The hyperfine ground state of a metal ion with 18 nuclei

A spin 1, S₁, has H = Σ A S₁·I (model values, MHz) with 1 × ⁵¹V (I = 7/2, A = 40), 4 × ¹⁴N (I = 1, A = 1), 6 × ¹⁹F (I = 1/2, A = −2), 6 × ¹⁴N (I = 1, A = −5) and 1 × ¹H (I = 1/2, A = −10). Bound the lowest energy E₀.

Bounds are rounded outwards (lower ones down, upper ones up), term by term in the sums for δ and for the coupled state. Errors come from the printed bounds.

E₀ is at least the sum of the minima of H's parts, and for spins a ≤ b a dot product lies between −a(b+1) and ab. Nucleus by nucleus, E₀ ≥ −40×1×(7/2 + 1) − 4×1×1×(1 + 1) − 6×2×1×(1/2) − 6×5×1×1 − 10×1×(1/2) = −229.

Call the groups' total spins S₂ to S₆. A star of bonds has no sign problem, so by Perron–Frobenius the ground state has each at its largest size, K = 7/2 for S₂, 4×1 = 4 for S₃, 6×1/2 = 3 for S₄, 6×1 = 6 for S₅ and 1/2 for S₆. Lieb–Mattis gives its total spin, S = |7/2 + 4 − 3 − 6 − 1/2 − 1| = 3. The collinear state gives E₀ ≤ −1×(40×7/2 + 1×4 + 2×3 + 5×6 + 10×1/2) = −185, and group by group E₀ ≥ −40×1×(7/2 + 1) − 1×1×(4 + 1) − 2×1×3 − 5×1×6 − 10×1×(1/2) = −226.

Slice the couplings into nested layers, each with one coupling to a sum of spins S(…):
  39 S₁·S₂ ≥ −39×1×(7/2 + 1) = −175.5
  S₁·S(2,3) ≥ −1×1×(15/2 + 1) = −8.5
  −2 S₁·S₄ ≥ −2×1×3 = −6
  −5 S₁·S₅ ≥ −5×1×6 = −30
  −10 S₁·S₆ ≥ −10×1×(1/2) = −5
So E₀ ≥ −225.

The negative couplings give at least −41, and the positive ones can be treated better. Split S₁ into 2 spins 1/2, and minimize each alone. For spin 1/2 and A > 0 the ground state has every group up and the central spin down, mixed with single flip-flops. Its energy is −ΣAK/2 − δ, where the secular equation reads δ = Σ A²K/(2ΣAK + 2δ − A). Here 2ΣAK = 288 and A²K = 40²×7/2 = 5600, 1²×4 = 4. The right side falls with δ, so upper and lower bounds alternate, starting from half the largest A:
  δ ≤ 20 gives δ ≥ 5600/288 + 4/327 ≥ 19.44 + 0.01 = 19.45
  δ ≥ 19.45 gives δ ≤ 5600/286.9 + 4/325.9 ≤ 19.52 + 0.02 = 19.54
So E₀ ≥ −41 − 2×(288/4 + 19.54) = −224.08.

From above, couple spins of sizes a and b to c (a ⊗ b → c), step by step. In a coupled state Sᵢ acts as gᵢS(X) (projection theorem), with g = 1 at first. Joining X to Y adds the energy G times the product S(X)·S(Y), where G = Σ A gᵢgⱼ over the bonds between them:
  Align S(4,5) to 9: g = 1/3 for spin 3 and 2/3 for spin 6.
  S₁ with S₂, 1 ⊗ 7/2 → 5/2: product (8.75 − 2 − 15.75)/2 = −4.5, G = 40, energy −180; g scales by (2 − 4.5)/8.75 = −2/7 and 9/7.
  S(1,2) with S₃, 5/2 ⊗ 4 → 13/2: product (48.75 − 8.75 − 20)/2 = 10, G = 1×(−2/7) = −2/7, energy −20/7; g scales by (8.75 + 10)/48.75 = 5/13 and 8/13.
  S(1,2,3) with S₆, 13/2 ⊗ 1/2 → 6: product (42 − 48.75 − 0.75)/2 = −3.75, G = −10×(−10/91) = 100/91, energy −375/91; g scales by (48.75 − 3.75)/42 = 15/14 and −1/14.
  S(1,2,3,6) with S(4,5), 6 ⊗ 9 → 3: product (12 − 42 − 90)/2 = −60, G = −2×(−75/637)×(1/3) − 5×(−75/637)×(2/3) = 300/637, energy < −28.257.
So E₀ ≤ −180 − 20/7 − 375/91 − 28.257 < −215.23, with S = 3.

Diagonalizing 2382 states certifies −218.15 ≤ E₀ ≤ −218.14 MHz. Measured from the upper end, and relative to the 33.14 that it gains below the collinear state, the errors are 33% for nuclei, 24% for groups, 21% for layers, 18% for δ and 8.8% for the coupled state. At total Sᶻ = 3, ⟨Sᶻ⟩ ≈ 0.623 for S₁, −2.457 for S₂, −2.995 for S₃, 2.585 for S₄, 4.862 for S₅ and 0.382 for S₆.